Lowest level of an undecomino with free, attractive and repulsive walls

· A B · ·
· C D E F
· G · H ·
I J · K ·

In the union of these 11 unit squares, a particle has the energy ∫|∇ψ|² + ∮αψ², so that ∂ψ/∂n + αψ = 0 on the boundary. Here α = 3 along the bottom of D; α = −1 along the bottom of K and the top of EF; and α = 0 (free, or Neumann) on every other wall. Bound the lowest eigenvalue λ, in the continuum, and decide its sign. Also bound s = ∫ψ² over the walls with α = −1, for the normalized ground state.

Bounds are rounded outwards (lower ones down, upper ones up). Gaps and the bounds on s come from the printed numbers.

A constant ψ gives λ ≤ (3×1 − 1×3)/11 = 0. Along a straight run of squares, the energy per unit probability is at least the lowest level of an interval with the same length and end coefficients.

direction | runs | length | α at the ends | level ≥
along x | AB, IJ | 2 | 0, 0 | 0
along x | CDEF | 4 | 0, 0 | 0
along x | G, H, K | 1 | 0, 0 | 0
along y | ACGJ | 4 | 0, 0 | 0
along y | BD | 2 | 0, 3 | 0.455
along y | EHK | 3 | −1, −1 | −1.170
along y | F | 1 | −1, 0 | −1.440
along y | I | 1 | 0, 0 | 0

No square's two runs are cheaper than F's, so slicing gives λ ≥ −1.44.

From above, try a piecewise bilinear ψ with these corner values:

 ·  0  0  0  ·  ·
 ·  0  0  1  3  4
 ·  0  0  1  2  2
 0  0  0  4  4  ·
 0  0  0 11 11  ·

Summed over A to K, ∫|∇ψ|² = (0 + 4 + 0 + 6 + 16 + 16 + 0 + 40 + 0 + 0 + 294)/6 = 188/3 and ∫ψ² = (0 + 4 + 0 + 12 + 118 + 280 + 0 + 292 + 0 + 0 + 2172)/36 = 1439/18. The integral of ψ² is 413/3 where α = −1 and 1/3 where α = 3. So λ ≤ −1332/1439 ≤ −0.9256.

Hersch's method gives each shared edge its own number p, and adds p∫ψ² over that edge to the energy on one side and −p∫ψ² on the other, which changes nothing in total. Each square then separates into intervals with these Robin coefficients at their ends (α at walls), and λ is at least the lowest square's level. The table gives each interval's two coefficients and its ground state, with rounded constants and coordinates measured within the square, and adds up the exact levels, each rounded down.

square | x ends: ground state | y ends: ground state | level ≥
A | (0, −0.93): cosh(1.14x) | (0.27, 0): cos(0.497(1−y)) | −1.303 + 0.247 = −1.056
B | (0.93, 0): cos(0.838(1−x)) | (−1.15, 0): cosh(1.32(1−y)) | 0.701 − 1.756 = −1.055
C | (0, −1): cosh(1.20x) | (1.03, −0.27): sin(0.618y + 0.54) | −1.440 + 0.382 = −1.058
D | (1, −1.93): cosh(1.96x + 0.56) | (3, 1.15): sin(1.67y + 0.51) | −3.823 + 2.779 = −1.044
E | (1.93, −0.44): sin(0.651x + 0.33) | (−0.07, −1): cosh(1.22y − 0.058) | 0.424 − 1.484 = −1.060
F | (0.44, 0): cos(0.618(1−x)) | (0, −1): cosh(1.20y) | 0.382 − 1.440 = −1.058
G | (0, 0): 1 | (1.11, −1.03): sinh(1.02y + 1.6) | −1.038
H | (0, 0): 1 | (−0.82, 0.07): cosh(1.03(1−y) + 0.068) | −1.055
I | (0, −0.79): cosh(1.02x) | (0, 0): 1 | −1.049
J | (0.79, 0): cos(0.787(1−x)) | (0, −1.11): cosh(1.29y) | 0.619 − 1.668 = −1.049
K | (0, 0): 1 | (−1, 0.82): cosh(1.03(1−y) + 1.1) | −1.060

Hence λ ≥ −1.060, set by E and K. Subdividing tightens this. Each row below uses the optimal p on its grid for the lower bound, and Rayleigh–Ritz with piecewise biquadratic functions for the upper one. The best trial state's kinetic energy is 0.876. Graded parts grow as 1:3:5:… from both ends.

parts per side | numbers p | functions | lower | upper | gap/kinetic energy | time
1 | 11 | 67 | −1.059 | −1.035 | 2.7% | 9 ms
2 equal | 66 | 221 | −1.053 | −1.040 | 1.5% | 20 ms
4 graded | 308 | 793 | −1.0461 | −1.0428 | 0.38% | 40 ms
8 graded | 1320 | 2993 | −1.04412 | −1.04327 | 0.097% | 0.1 s
16 graded | 5456 | 11617 | −1.04356 | −1.04333 | 0.026% | 0.7 s

The attraction pulls λ below zero, which the bilinear trial state is the first to prove.

If α = −1 is changed to β, the old ground state shows that the new level is at most −1.04333 + (β + 1)s.

β | lower | upper | hence
−1.5 | −2.2584 | −2.2581 | s ≤ 2.44
−1.1 | −1.2459 | −1.2455 | s ≤ 2.03
−0.9 | −0.85977 | −0.85934 | s ≥ 1.83
−0.5 | −0.28188 | −0.28135 | s ≥ 1.52

The best biquadratic trial state has s = 1.93, with 68.8% along the bottom of K and 31.2% along the top of EF.